The ground-state spin of Mn₈ as a pair of butterflies linked at the bodies

All 8 sites are Mn³⁺ (s = 2). H = Σ J Sᵢ·Sⱼ over 12 bonds (model values, cm⁻¹):
J = 20 on 1–3, 1–4, 2–3, 2–4, 5–7, 5–8, 6–7, 6–8
J = 12 on 1–2, 1–5, 2–6, 5–6
Without diagonalizing, which total spin from 0 to 16 has the least energy E(S)? M is the total Sᶻ.

Bounds are rounded outwards (lower ones down, upper ones up). Differences and the percentage come from the printed bounds.

Lieb–Mattis fails on the loop 1–2–3–1, with its 3 antiferromagnetic bonds. A best collinear state turns 3, 4, 5, 6 down and frustrates 1–2, 5–6, for an energy −832 + 2×96 = −640 and |M| = 0.

S(A) sums the spins on the sites A, and a ⊗ b → c gives the sizes of two spins and of their sum. In a coupled state Sᵢ acts as gᵢS(A) (projection theorem), with g = 1 at first. Joining A to B adds the energy K times the product S(A)·S(B), where K = Σ J gᵢgⱼ over the bonds between them:
  Align S(1,7,8) to 6: g = 1/3.
  Align S(3,4,6) to 6: g = 1/3.
  S₂ with S(3,4,6), 2 ⊗ 6 → 4: product (20 − 6 − 42)/2 = −14, K = 2×20×(1/3) + 12×(1/3) = 52/3, energy −728/3; g scales by (6 − 14)/20 = −2/5 and 7/5.
  S(1,7,8) with S(2,3,4,6), 6 ⊗ 4 → 2: product (6 − 42 − 20)/2 = −28, K = 12×(−2/5)×(1/3) + 4×20×(1/3)×(7/15) = 488/45, energy −13664/45; g scales by (42 − 28)/6 = 7/3 and −4/3.
  S(1,2,3,4,6,7,8) with S₅, 2 ⊗ 2 → 0: product (0 − 6 − 6)/2 = −6, K = 12×(7/9) + 12×(−28/45) + 2×20×(7/9) = 1484/45, energy −2968/15.
So min E ≤ −728/3 − 13664/45 − 2968/15 = −33488/45, with S = 0. A matrix-product state certifies E(0) ≤ −770.27. Any sector with a lower bound above that is out.

Split H − 54M into solvable pieces, whose minima add up to a lower bound. M′ is a piece's own M:
  12 S₁·S₅ is least at 2 ⊗ 2 → 0: 12×(−6) = −72; likewise S₂·S₆
  2 S₁·S(3,4) − 6M′ is least at 2 ⊗ 4 → 2: 2×(−10) − 6×2 = −32; likewise S₂·S(3,4), S₅·S(7,8) and S₆·S(7,8)
  3 S(1,2,3)² − 6M′ is least at spin 0: 3×0 − 6×0 = 0; likewise S(1,2,4)², S(5,6,7)² and S(5,6,8)²
  12 S(1,2)·S(3,4) − 36M′ is least at 4 ⊗ 4 → 2: 12×(−17) − 36×2 = −276; likewise S(5,6)·S(7,8)
Bonds in several pieces get their full J: 2×6 = 12 on 1–2; 12 + 6 + 2 = 20 on 1–3 (and bonds equivalent by symmetry). The pieces' fields total 36 + 3×6 = 54 on every site. Subtract the squares' s(s+1) terms, 216. The sum is −2×72 − 4×32 − 2×276 − 216 = −1040, so at M = S, E(S) ≥ −1040 + 54S. That reaches −770.27 at S ≈ 4.995, and excludes S ≥ 5.

A moment bound minimizes ⟨H⟩ requiring only ⟨O†O⟩ ≥ 0 for spin polynomials O of a given degree (at degree 3, scalars and vectors on connected sites), and that S² acts as S(S+1) in the moments used. Optimality adds two facts about a sector's lowest state: ⟨[H, Sᵢ·Sⱼ×Sₖ]⟩ = 0, and ⟨[O, [H, O]]⟩ ≥ 0 for O = Σ c Sᵢ·Sⱼ. Certified bounds on E(S) (costs are for S = 0), with a dash where one wasn't run:
S | multiplets | degree 1 (7 moments, <0.1 s) ≥ | degree 2 (67, <0.1 s) ≥ | + optimality (67, 0.1 s) ≥ | + degree 3 (258, 0.6 s) ≥ | trial ≤
0 | 1085 | −960.01 | −771.91 | −771.42 | −770.33 | −770.27
1 | 3080 | −949.95 | −762.34 | −761.93 | −760.06 | −759.85
2 | 4600 | −929.57 | −741.81 | – | – | –
3 | 5460 | −898.38 | −709.64 | – | – | –
4 | 5620 | −855.89 | −665.29 | – | – | –
5 | 5180 | −801.69 | −608.47 | – | – | –
The spins not listed are already excluded.

Degree 1 removes none; degree 2 removes S = 1 to 4. E(0) is enclosed to 0.06 cm⁻¹ (0.0078% of 770.27). So the ground state has S = 0, as the collinear state suggests. The lowest level of another spin lies between −760.06 + 770.27 = 10.21 and −759.85 + 770.33 = 10.48 cm⁻¹ higher.

Uncertified, symmetrized ⟨Sᵢ·Sⱼ⟩ at S = 0 in the last relaxation (trial state in brackets), for one bond of each symmetry class: 3.87 (3.87) on 1–2, −4.81 (−4.81) on 1–3, −3.91 (−3.92) on 1–5.